Exactly solvable pieces for the mixed-spin (1/2, 1) Heisenberg model on a modulated diamond lattice, J = (3/4, −1, 2/3)

Spins 1/2 (A sites) and 1 (B sites) sit on an infinite diamond lattice with a periodic pattern of couplings. Its 3D cell has four sites (A1, A2, B1, B2), and A2(−1,0,0) is A2 shifted by (−1,0,0) cells. Each cell's eight bonds form three symmetry classes:
class 1, J₁ = 3/4: A1–A2, A1–A2(−1,0,0), A1–A2(0,−1,0) (making sheets)
class 2, J₂ = −1: A1–B1, A2–B2(0,1,−1) (making dimers)
class 3, J₃ = 2/3: B1–B2, B1–B2(1,0,0), B1–B2(0,1,0) (making sheets)
H = Σ J Sᵢ·Sⱼ counts each bond once, with ħ = 1. Bound the ground-state energy per site, e.

Decimal bounds are rounded outwards (lower ones down, upper ones up). Gaps and percentages come from the printed numbers.

Let cₖ be the mean of ⟨S·S⟩ over class k. The classes have 3/4, 1/2 and 3/4 bonds per site, so e = (9/16)c₁ − (1/2)c₂ + (1/2)c₃. An operator inequality on a small piece, averaged over its symmetry copies, constrains c₁, c₂ and c₃ in any state. Minimizing e under such constraints gives a lower bound. A piece's sites are numbered as listed, and a sum of spins shares its letter with its quantum number.

Single bonds allow −3/4 ≤ c₁ ≤ 1/4 for spins 1/2 and 1/2, −1 ≤ c₂ ≤ 1/2 for spins 1/2 and 1 and −2 ≤ c₃ ≤ 1 for spins 1 and 1, so e ≥ −107/64, with the optimum c = (−3/4, 1/2, −2).

Stars.
(a) On the three-arm star {A1, A2, A2(−1,0,0), A2(0,−1,0)}, K = S₂+S₃+S₄ and T = S₁+K give S₁·K = (1/2)T(T+1) − (1/2)K(K+1) − 3/8, with minimum −5/4 at (K, T) = (3/2, 1) (next −3/4 at (1/2, 0), then 1/4 at (1/2, 1)). Its three bonds of class 1 give 3c₁ ≥ −5/4, which the last optimum's −9/4 violates.
(b) On the three-arm star {B1, B2, B2(1,0,0), B2(0,1,0)}, K = S₂+S₃+S₄ and T = S₁+K give S₁·K = (1/2)T(T+1) − (1/2)K(K+1) − 1, with minimum −4 at (K, T) = (3, 2) (next −3 at (2, 1), then −2 at (1, 0)). Its three bonds of class 3 give 3c₃ ≥ −4, which the last optimum's −6 violates.
By c₂ ≤ 1/2, (a) and (b), e = (1/2)(−c₂) + (3/16)(3c₁) + (1/6)(3c₃) ≥ −1/4 − 15/64 − 2/3 = −221/192, now at c = (−5/12, 1/2, −4/3).

Trial states give upper bounds.
Put A2 and B2 down and A1 and B1 up in every cell. Then 3 of 3, 0 of 2 and 3 of 3 bonds are antiparallel, so c = (−1/4, 1/2, −1) and e ≤ −57/64 < −0.8906.
On each antiparallel bond, with i up and j down, now apply exp(−2iθ SˣᵢSʸⱼ), and write s = sin θ, u = cos θ. These gates commute, and a partner of spin S shortens a site's mean spin by u^(2S). Summing 2S over a site's partners gives m = 3 (A1, A2) and 6 (B1, B2). With g = uᵐ⁻¹, a gated bond's ⟨S·S⟩ is multiplied by gᵢgⱼ + s(gᵢ + gⱼ), and any other's by u^(2S) for each partner that its ends don't share:
  c₁ = −(1/4)u⁴ − (1/2)su²
  c₂ = (1/2)u⁹
  c₃ = −u¹⁰ − 2su⁵
At s = 0.15, c ≈ (−0.3122, 0.4513, −1.1759) and e ≤ −0.9892.

Each row keeps the pieces above it, except in the last column. Gaps run from the exact fractions above to the −0.9892 of the gated state, relative to its magnitude.
pieces added | inequalities kept for these pieces (the strongest for each left side) | e ≥ | gap | e ≥ from these and single bonds
single bonds | 6 | −1.6719 | 69% | −1.6719
stars | 8 | −1.1511 | 16% | −1.1511
Of the inequalities kept in all rows together, six aren't printed above, as no bound in the table needs them.

So −1.1511 ≤ e ≤ −0.9892. The gated state leaves slack 0.0487 in c₂ ≤ 1/2, 0.3134 in (a) and 0.4723 in (b). Multiplied by 1/2, 3/16 and 1/6, that is 15%, 36% and 49% of the gap of 0.1619. With e ≤ −0.9892, the inequalities above force −0.417 ≤ c₁ ≤ −0.128; c₂ ≥ 0.176; −1.334 ≤ c₃ ≤ −1.009. Separable pairs have c₃ ≥ −1, so there are entangled bonds in class 3.